Quantum free energy of scalar vibrations on the edge-decorated triangular lattice at T = 1/8

The infinite edge-decorated triangular lattice has sites A, B, C and D in each cell (r₁,r₂). The bonds are A–B, A–B(−1,0), B–C, B–C(1,−1), B–D, B–D(0,−1) and their translates, where a bare letter means cell 0. Each site has one displacement u, with mass 1 and a pinning energy (1/2)u². Bonds have energy ½κ(u − u′)², with κ = 1 on every bond. With ħ and Boltzmann's constant 1, bound W, the excess of the quantum over the classical free energy per mode.

Bounds are rounded outwards (lower ones down, upper ones up), and the gaps between them come from the printed numbers.

W is the mean of g = T ln(sinh y/y), y = 4√x, over the eigenvalues x = ω² of D, the matrix of force constants. As a sum of T ln(1 + x/ν²) over Matsubara frequencies ν, g(x) has derivatives of alternating sign. The absolute entries of D map the site weights (1, 3, 1, 1) to (9, 27, 9, 9), at most 9 times as much, so x ≤ 9, and pinning gives x ≥ 1.

Summing the squares in a row of Dᵏ gives the diagonal of D²ᵏ.
At A, C and D, D²: 3² + 2×1² = 11; D⁴: 11² + 2×10² + 10×1² = 331; D⁶: 2×86² + 53² + 10×13² + 2×2² + 6×1² = 19305; D⁸: 2×720² + 331² + 4×127² + 6×126² + 2×40² + 6×20² + 4×3² + 8×2² + 18×1² = 1311819.
At B, D²: 7² + 6×1² = 55; D⁴: 55² + 6×10² + 6×1² = 3631; D⁶: 445² + 6×86² + 6×17² + 6×2² + 18×1² = 244177; D⁸: 3631² + 6×720² + 6×212² + 6×40² + 18×20² + 6×2² + 6×1² = 16581055.

For k = 0, 1, …, the moments mₖ = ⟨xᵏ⟩ begin 1, 4, 22, 151, 1156, 9259, 75523, 621016. The means of (9 − x)xᵏ begin 5, 14, 47, 203, 1145, 7808. Those of (x − 1)xᵏ begin 3, 18, 129, 1005, 8103, 66264, and with both factors 9, 33, 156, 942.

A Gauss, Radau or Lobatto rule replaces the spectrum by a few weighted nodes with the same moments up to order K, fixing none, one or both ends of x's range as nodes. The others are the roots of a polynomial that is orthogonal under the weight which vanishes at those ends. The rule integrates a Hermite interpolant of g, whose remainder has one sign, so rules with a node at 1 give lower bounds and the others upper bounds.
K = 1: Lobatto gives (5/8) g(1) + (3/8) g(9) ≈ 0.1500 + 0.4135, so W ≥ 0.563.
   Gauss gives g(4), so W ≤ 0.654.
K = 2: Radau gives (2/5) g(1) + (3/5) g(6) ≈ 0.0960 + 0.5117, so W ≥ 0.607.
   Radau gives (25/31) g(14/5) + (6/31) g(9) ≈ 0.4132 + 0.2134, so W ≤ 0.627.
K = 3: Lobatto gives (13/64) g(1) + (81/128) g(11/3) + (21/128) g(9) ≈ 0.04876 + 0.39000 + 0.18092, so W ≥ 0.6196.
   Gauss, from the roots of 2x² − 21x + 40, gives (8/11) g(5/2) + (3/11) g(8) ≈ 0.3443 + 0.2794, so W ≤ 0.6237.
K = 4: Radau, from the roots of x² − 11x + 23, gives (1/13) g(1) + 0.675802 g((11 − √29)/2) + 0.2472746 g((11 + √29)/2) ≈ 0.018464 + 0.346903 + 0.257104, so W ≥ 0.62247.
   Radau, from the roots of 13x² − 119x + 211, gives 0.68920 g(2.4050) + 0.201994 g(6.74889) + (21/193) g(9) ≈ 0.31746 + 0.18577 + 0.11999, so W ≤ 0.62322.
K = 5: Lobatto, from the roots of 7x² − 74x + 150, gives (43/664) g(1) + 0.67691 g((37 − √319)/7) + 0.20686 g((37 + √319)/7) + (7/136) g(9) ≈ 0.01554 + 0.34115 + 0.20916 + 0.05676, so W ≥ 0.62261.
   Gauss, from the roots of 7x³ − 94x² + 343x − 361, gives 0.33828 g(1.9103) + 0.42288 g(3.2750) + 0.23884 g(8.2433) ≈ 0.13216 + 0.24137 + 0.24930, so W ≤ 0.62283.
K = 6: Radau, from the roots of 35x³ − 574x² + 2859x − 4197, gives (104/1877) g(1) + 0.6599713 g(2.650412) + 0.058324 g(5.4538) + 0.226297 g(8.29576) ≈ 0.013299 + 0.325468 + 0.046759 + 0.237149, so W ≥ 0.622675.
   Radau, from the roots of 215x³ − 2694x² + 8767x − 7953, gives 0.174120 g(1.56854) + 0.5766257 g(2.939827) + 0.2163115 g(8.021866) + (104/3157) g(9) ≈ 0.0588764 + 0.3055937 + 0.2219527 + 0.0363273, so W ≤ 0.622751.

Gaps are relative to the last row's midpoint, W ≈ 0.623, and K = 9 is skipped.
K | W ≥ | W ≤ | gap/W
6 | 0.622675 | 0.622751 | 0.012%
7 | 0.622724 | 0.622743 | 0.0030%
8 | 0.6227331 | 0.6227390 | 0.00095%
10 | 0.62273424 | 0.62273484 | 9.6×10⁻⁵%
These rules and 20 exact moments took 0.07 s. The Wigner–Kirkwood series begins 4/3 − 176/45 + 77312/2835 − 1183744/4725 ≈ −225.8, with growing terms. Over a range of T, K = 8 gives:
T | W ≥ | W ≤
1/2 | 0.289466 | 0.289467
1/4 | 0.459226 | 0.459228
1/8 | 0.622733 | 0.622739
1/16 | 0.747580 | 0.747594
1/32 | 0.831664 | 0.831681

Doubling the mass of every C changes the moments to 1, 29/8, 317/16, 4367/32, 66209/64, …, and K = 10 then gives 0.5715855 ≤ W′ ≤ 0.5715887. The reduced isotopic partition-function ratio r per C has ln r = 4(W − W′)/T, so 1.63665 ≤ ln r ≤ 1.63678, where Bigeleisen and Mayer's first-order formula gives 4.00.